Local energies for the quantum dimer model on a graph of twelve sites and 23 bonds

The bonds ⟨ij⟩ are 1–2, 1–3, 2–3, 2–4, 2–5, 3–5, 3–6, 4–5, 4–7, 5–6, 5–7, 5–8, 6–8, 6–9, 7–8, 7–10, 8–9, 8–10, 8–11, 9–11, 9–12, 10–11, 11–12. The states are the coverings of all sites by disjoint bonds. Each way of re-pairing two dimers has amplitude −t, and adds v to the energy of the covering that allows it. Enclose the lowest eigenvalue E₀ for
  (a) t = 1; v = −1
  (b) t = 3; v = −2

Bounds are rounded outwards (lower ones down, upper ones up). Percentages come from the rounded numbers as printed.

(a) No off-diagonal element is positive, so by Perron–Frobenius some ground state is nonnegative and has every symmetry. Up to the site permutation (1 12)(2 11)(3 9)(4 10)(5 8), the amplitudes (with their weights) are ψ₁ on [1–2 3–5 4–7 6–8 9–12 10–11] (2), ψ₂ on [1–2 3–5 4–7 6–9 8–10 11–12] (2), ψ₃ on [1–2 3–6 4–5 7–8 9–12 10–11] (2), ψ₄ on [1–2 3–6 4–5 7–10 8–11 9–12] (2), ψ₅ on [1–2 3–6 4–7 5–8 9–12 10–11] (2), ψ₆ on [1–3 2–4 5–6 7–8 9–12 10–11] (2), ψ₇ on [1–3 2–4 5–6 7–10 8–11 9–12] (2). The weight w counts the configurations that share an amplitude. H is symmetric for the squared norm Σ wψ², and ⟨H⟩ = Σ wψ(Hψ)/Σ wψ². On the amplitudes, H acts as
  (Hψ)₁ = −2ψ₁ − ψ₅ − ψ₇
  (Hψ)₂ = −ψ₂ − ψ₄
  (Hψ)₃ = −2ψ₃ − ψ₄ − ψ₅
  (Hψ)₄ = −ψ₂ − ψ₃ − 2ψ₄
  (Hψ)₅ = −ψ₁ − ψ₃ − 2ψ₅
  (Hψ)₆ = −3ψ₆ − ψ₇
  (Hψ)₇ = −ψ₁ − ψ₆ − 2ψ₇
The row sums are −4, −2, −4, −4, −4, −4, −4, so E₀ ≥ −4 (Gershgorin).

For any positive ψ, the lowest level is a weighted average of the entry-by-entry ratios Hψ/ψ, as the overlap of ψ with that nonnegative ground state shows. So the least ratio is a lower bound (Barta), while ⟨H⟩ is an upper bound. ψ = (76, 11, 49, 31, 64, 88, 84) gives Hψ = (−300, −42, −193, −122, −253, −348, −332), with ratios of about −3.95, −3.82, −3.94, −3.94, −3.95, −3.95, −3.95. The least gives E₀ ≥ −87/22 ≥ −3.9546, and ⟨H⟩ = (−45600 − 924 − 18914 − 7564 − 32384 − 61248 − 55776)/(11552 + 242 + 4802 + 1922 + 8192 + 15488 + 14112) ≤ −3.9497.

Hence −3.9546 ≤ E₀ ≤ −3.9497, a gap of 0.25% of the trial energy's depth below the best unsymmetrized configuration (at −2). Numerically (uncertified) E₀ ≈ −3.94986, so the lower bound has 97% of the slack.

(b) Now
  (Hψ)₁ = −4ψ₁ − 3ψ₅ − 3ψ₇
  (Hψ)₂ = −2ψ₂ − 3ψ₄
  (Hψ)₃ = −4ψ₃ − 3ψ₄ − 3ψ₅
  (Hψ)₄ = −3ψ₂ − 3ψ₃ − 4ψ₄
  (Hψ)₅ = −3ψ₁ − 3ψ₃ − 4ψ₅
  (Hψ)₆ = −7ψ₆ − 3ψ₇
  (Hψ)₇ = −3ψ₁ − 3ψ₆ − 4ψ₇
The row sums are −10, −5, −10, −10, −10, −10, −10, so E₀ ≥ −10.

ψ = (78, 13, 51, 33, 66, 90, 86) gives Hψ = (−768, −125, −501, −324, −651, −888, −848), with ratios of about −9.85, −9.62, −9.82, −9.82, −9.86, −9.87, −9.86. The least gives E₀ ≥ −148/15 ≥ −9.8667, and ⟨H⟩ = (−119808 − 3250 − 51102 − 21384 − 85932 − 159840 − 145856)/(12168 + 338 + 5202 + 2178 + 8712 + 16200 + 14792) ≤ −9.8535.

Hence −9.8667 ≤ E₀ ≤ −9.8535, a gap of 0.23% of the trial energy's depth below the best unsymmetrized configuration (at −4). Numerically E₀ ≈ −9.8538, so the lower bound has 98% of the slack.